Two-electron density-matrix bounds for HSiPH, (7e, 6o)

The model geometry is planar Cs, with these bond lengths in Å: Si–P 2.07; Si–H1 1.51; P–H2 1.43. Angles: H1–Si–P 118°, H2–P–Si 95°. Dihedral: H1–Si–P–H2 180°. H is the Coulomb Hamiltonian of 7 electrons in the 6 natural orbitals of a ²A′ CASSCF/cc-pVDZ solution, with 12 inner orbitals (10 a′, 2 a″) kept full. This finite model is defined by its integrals in double precision, and its lower bounds say nothing about the continuum.

Orbitals (Cs labels; main atomic weights):
1 (a′): σ(Si–P, P–H2); P 3p 39%, H2 1s 25%, P 3s 19%
2 (a′): σ(P–H2); P 3p 58%, H2 1s 22%
3 (a″): π(Si–P); P 3p 61%, Si 3p 38%
4 (a′): on Si; Si 3p 59%, Si 3s 21%
5 (a″): π*(Si–P); Si 3p 60%, P 3p 39%
6 (a′): σ*(P–H2); H2 1s 48%, P 3p 44%

The determinant Φ with occupations |222100⟩ and unpaired spins up lies at −630.7570 hartree. E is H's lowest doublet eigenvalue, in millihartree (mEh) from there, and −E will be called the correlation energy. How closely does each positivity condition bound E, and what does it forbid?

Energy bounds are rounded outwards (lower ones down, upper ones up). The gaps and percentages that follow come from the printed numbers, and are rounded down where marked ≥.

⟨H⟩ is linear in the one- and two-electron density matrices (the moments), so its minimum under conditions that every state obeys is a lower bound, here certified in interval arithmetic. The minimizing moments are called the optimum. With annihilators a, occupations n = a†a and their total N, ⟨B†B⟩ ≥ 0 for any linear combination B of monomials aa (D), a†a† (Q) or a†a (G). For aaa (T1) or a†aa (T2), the three-electron terms cancel in ⟨B†B + BB†⟩ ≥ 0. With S_z = S = 1/2, the sum rules are ⟨X(N↑ − 4)⟩ = ⟨X(N↓ − 3)⟩ = ⟨XS₊⟩ = 0 for X = 1 or a†a. They fix 6 ↑↑, 12 ↑↓ and 3 ↓↓ electron pairs, and 1, 6 and 3 hole pairs. The 500 distinct moments fill blocks of these sizes.
operators | A′ | A″
D, Q, ΔS_z = 0 | 20 | 16
D, Q, ΔS_z = ±1 | 7 | 8
G, ΔS_z = 0 | 40 | 32
G, ΔS_z = ±1 | 20 | 16
T1, ΔS_z = ±1/2 | 44 | 46
T1, ΔS_z = ±3/2 | 8 | 12
T2, ΔS_z = ±1/2 | 156 | 150
T2, ΔS_z = ±3/2 | 44 | 46

H couples Φ by V = 86 mEh to a function with occupations |220120⟩ that lies Δ = 366 above it, so those two alone reach about Δ/2 − √(V² + Δ²/4) = −19. Full CI (108 ²A′ functions) gives a state Ψ with the leading weights |222100⟩ 0.912, |220120⟩ 0.038, |221110⟩ 0.014, |211210⟩ 0.010, |121210⟩ 0.0051, |202102⟩ 0.0046 and occupations 1.979, 1.970, 1.888, 1.017, 0.119, 0.027. Ψ proves E ≤ −47.8804 and is numerically exact, so a lower bound's gap to that is its own slack. Among cheaper upper bounds, CISD (45 functions) gives −45.4, CISDT (88 functions) gives −46.63 and CISDTQ (106 functions) gives −47.851, with excitations counted by orbital occupations.

In the ladder, Pauli caps each spin orbital at one electron. An eigenvalue is the least value of a condition's mean square over B with coefficients of norm 1, and the last column has those below −10⁻⁵ of the next two conditions, at each optimum.
conditions | E ≥ | gap | gap over −E | seconds | eigenvalues
D | −1605 | 1557.1196 | 3252% | 0.1 | Q −2.5, G −8.8
D+Pauli | −1040 | 992.1196 | 2072% | 0.1 | Q −1.0, G −4.4
DQ | −120.6 | 72.7196 | 152% | 0.2 | G −0.46, T1 −0.22
DG | −55.45 | 7.5696 | 16% | 0.2 | Q −0.037, T1 −0.029
DQG | −51.28 | 3.3996 | 7.1% | 0.2 | T1 −0.0055, T2 −0.0085
DQG+T1 | −48.796 | 0.9156 | 1.9% | 0.4 | T2 −0.0015
DQG+T2 | −47.9234 | 0.0430 | 0.090% | 2.2 | –
DQG+T1+T2 | −47.9233 | 0.0429 | 0.090% | 2.5 | –

D alone lets orbital 1 [σ(Si–P, P–H2)] hold 2.99 electrons, and Pauli closes 36% of the D gap.

The D+Pauli optimum violates Q, for example on orbitals 2 [σ(P–H2)] and 4 [on Si]. For B = a†₂↑a†₄↑, B†B = (1−n₂↑)(1−n₄↑) = 1 − n₂↑ − n₄↑ + n₂↑n₄↑ has the rounded mean 0.000 in Ψ, but −0.792 in that optimum. In all, Q closes 93% of the D+Pauli gap. Imposing this inequality alone gives E ≥ −1037, or 0.3% of the gain from Q. All of Q on these 2 orbitals gives E ≥ −961, or 8.6% of that gain.

The DQ optimum violates G, for example on orbital 5 [π*(Si–P)]. For B = a†₅↑a₅↓, B†B = (1−n₅↑)n₅↓ = n₅↓ − n₅↑n₅↓ has the mean 0.006 in Ψ, but −0.036 in that optimum. In all, G closes 95% of the DQ gap. Imposing this inequality alone gives E ≥ −119.3, or 1.9% of the gain from G.

The DG optimum violates Q, for example on orbitals 1 [σ(Si–P, P–H2)], 3 [π(Si–P)] and 5 [π*(Si–P)]. Take B₁ = a†₅↑a†₅↓, B₂ = a†₃↑a†₃↓ and B₃ = a†₁↑a†₁↓.
rounded mean of | Ψ | DG
B₁†B₁ = (1−n₅↑)(1−n₅↓) = 1 − n₅↑ − n₅↓ + n₅↑n₅↓ | 0.925 | 0.913
B₂†B₂ = (1−n₃↑)(1−n₃↓) = 1 − n₃↑ − n₃↓ + n₃↑n₃↓ | 0.040 | 0.039
B₃†B₃ = (1−n₁↑)(1−n₁↓) = 1 − n₁↑ − n₁↓ + n₁↑n₁↓ | 0.004 | 0.007
B₁†B₂ = a₅↓a₅↑a†₃↑a†₃↓ = a†₃↑a†₃↓a₅↓a₅↑ | −0.189 | −0.194
B₁†B₃ = a₅↓a₅↑a†₁↑a†₁↓ = a†₁↑a†₁↓a₅↓a₅↑ | −0.031 | −0.070
B₂†B₃ = a₃↓a₃↑a†₁↑a†₁↓ = a†₁↑a†₁↓a₃↓a₃↑ | 0.007 | −0.003
For B = B₁ + 3B₂ + 3B₃, the last column gives ⟨B†B⟩ = 0.913 + 9×0.039 + 9×0.007 − 6×0.194 − 6×0.070 − 18×0.003 = −0.311, against 0.127 in Ψ. In all, Q closes 55% of the DG gap. Imposing this 3×3 block alone gives E ≥ −55.15, or 7.2% of the gain from Q. All of Q on these 3 orbitals gives E ≥ −55.10, or 8.4% of that gain.

The DQG optimum violates T1, for example on orbitals 1 [σ(Si–P, P–H2)], 3 [π(Si–P)] and 5 [π*(Si–P)]. For B = a₅↓a₃↓a₁↓ (braces are anticommutators), {B†, B} = n₁↓n₃↓n₅↓ + (1−n₁↓)(1−n₃↓)(1−n₅↓) = 1 − n₁↓ − n₃↓ − n₅↓ + n₁↓n₃↓ + n₁↓n₅↓ + n₃↓n₅↓ has the mean 0.0018 in Ψ, but −0.0019 in that optimum. In all, T1 closes 73% of the DQG gap. Imposing this inequality alone gives E ≥ −51.26, or 0.8% of the gain from T1. All of T1 on these 3 orbitals gives E ≥ −51.26, or 0.8% of that gain.

The DQG optimum violates T2, for example on orbitals 1 [σ(Si–P, P–H2)], 3 [π(Si–P)], 5 [π*(Si–P)] and 6 [σ*(P–H2)]. Take B₁ = a†₆↑a₅↓a₁↑ and B₂ = a†₆↑a₆↓a₃↑.
rounded mean of | Ψ | DQG
{B₁†, B₁} = n₁↑n₅↓(1−n₆↑) + (1−n₁↑)(1−n₅↓)n₆↑ = n₆↑ + n₁↑n₅↓ − n₁↑n₆↑ − n₅↓n₆↑ | 0.0518 | 0.0468
{B₂†, B₂} = n₃↑(1−n₆↑)n₆↓ + (1−n₃↑)n₆↑(1−n₆↓) | 0.0011 | 0.0002
{B₁†, B₂} = [(1−n₆↑) + n₆↑]a†₁↑a†₅↓a₆↓a₃↑ = a†₁↑a†₅↓a₆↓a₃↑ | 0.0049 | 0.0104
In the last column the cross term's size exceeds the Cauchy–Schwarz limit √(0.0468×0.0002) = 0.0031. For B = B₁ − 3B₂, ⟨B†B + BB†⟩ = 0.0468 + 9×0.0002 − 6×0.0104 = −0.0138, against 0.0323 in Ψ. In all, T2 closes 99% of the DQG gap. Imposing this 2×2 block alone gains next to nothing. All of T2 on these 4 orbitals gives E ≥ −50.68, or 18% of the gain from T2.

The DQG+T1 optimum violates T2, for example on orbitals 3 [π(Si–P)], 4 [on Si], 5 [π*(Si–P)] and 6 [σ*(P–H2)]. Take B₁ = a†₄↓a₆↑a₃↑, B₂ = a†₄↓a₆↑a₅↑ and B₃ = a†₆↓a₆↑a₅↑.
rounded mean of | Ψ | DQG+T1
{B₁†, B₁} = n₃↑(1−n₄↓)n₆↑ + (1−n₃↑)n₄↓(1−n₆↑) = n₄↓ − n₃↑n₄↓ + n₃↑n₆↑ − n₄↓n₆↑ | 0.02311 | 0.02195
{B₂†, B₂} = (1−n₄↓)n₅↑n₆↑ + n₄↓(1−n₅↑)(1−n₆↑) | 0.00465 | 0.00597
{B₃†, B₃} = n₅↑n₆↑(1−n₆↓) + (1−n₅↑)(1−n₆↑)n₆↓ | 0.00038 | 0.00005
{B₁†, B₂} = [(1−n₄↓)n₆↑ − n₄↓(1−n₆↑)]a†₃↑a₅↑ = −(n₄↓ − n₆↑)a†₃↑a₅↑ | −0.00465 | −0.00529
{B₁†, B₃} = [n₆↑ + (1−n₆↑)]a†₃↑a†₆↓a₅↑a₄↓ = a†₃↑a†₆↓a₅↑a₄↓ | 0.00077 | 0.00101
{B₂†, B₃} = −[n₅↑n₆↑ − (1−n₅↑)(1−n₆↑)]a†₆↓a₄↓ = (1 − n₅↑ − n₆↑)a†₆↓a₄↓ | 0.00008 | 0.00061
For B = B₁ + 2B₂ − 9B₃, the last column gives ⟨B†B + BB†⟩ = 0.02195 + 4×0.00597 + 81×0.00005 − 4×0.00529 − 18×0.00101 − 36×0.00061 = −0.01142, against 0.03715 in Ψ. In all, T2 closes 95% of the DQG+T1 gap. Imposing this 3×3 block alone gains next to nothing. All of T2 on these 4 orbitals gives E ≥ −48.786, or 1.1% of the gain from T2.

The optima's moments, here and above, are uncertified. In this selection, n with no arrow counts both spins, and S is an orbital's spin.
rounded mean of | Ψ | DQG+T1+T2 | DQG+T1 | DQG | DQ
n₁ | 1.979 | 1.978 | 1.978 | 1.974 | 1.890
n₂ | 1.970 | 1.970 | 1.969 | 1.967 | 1.860
n₃ | 1.888 | 1.888 | 1.886 | 1.883 | 1.772
n₄ | 1.017 | 1.017 | 1.018 | 1.019 | 1.053
n₅ | 0.119 | 0.119 | 0.122 | 0.127 | 0.281
n₆ | 0.027 | 0.027 | 0.028 | 0.030 | 0.144
a†₅↑a†₅↓a₃↓a₃↑ | −0.189 | −0.189 | −0.189 | −0.189 | −0.295
a†₆↑a†₆↓a₂↓a₂↑ | −0.070 | −0.070 | −0.072 | −0.080 | −0.129
a†₆↑a†₆↓a₁↓a₁↑ | −0.052 | −0.052 | −0.055 | −0.064 | −0.084
S₃·S₄ | −0.008 | −0.008 | −0.008 | −0.009 | −0.012
S₄·S₅ | −0.006 | −0.006 | −0.006 | −0.005 | 0.017

So −47.9233 ≤ E ≤ −47.8804. CISD provably holds at least 45.4/51.28 ≥ 88.5% of the correlation energy by DQG, and 45.4/47.9233 ≥ 94.7% by DQG+T1+T2.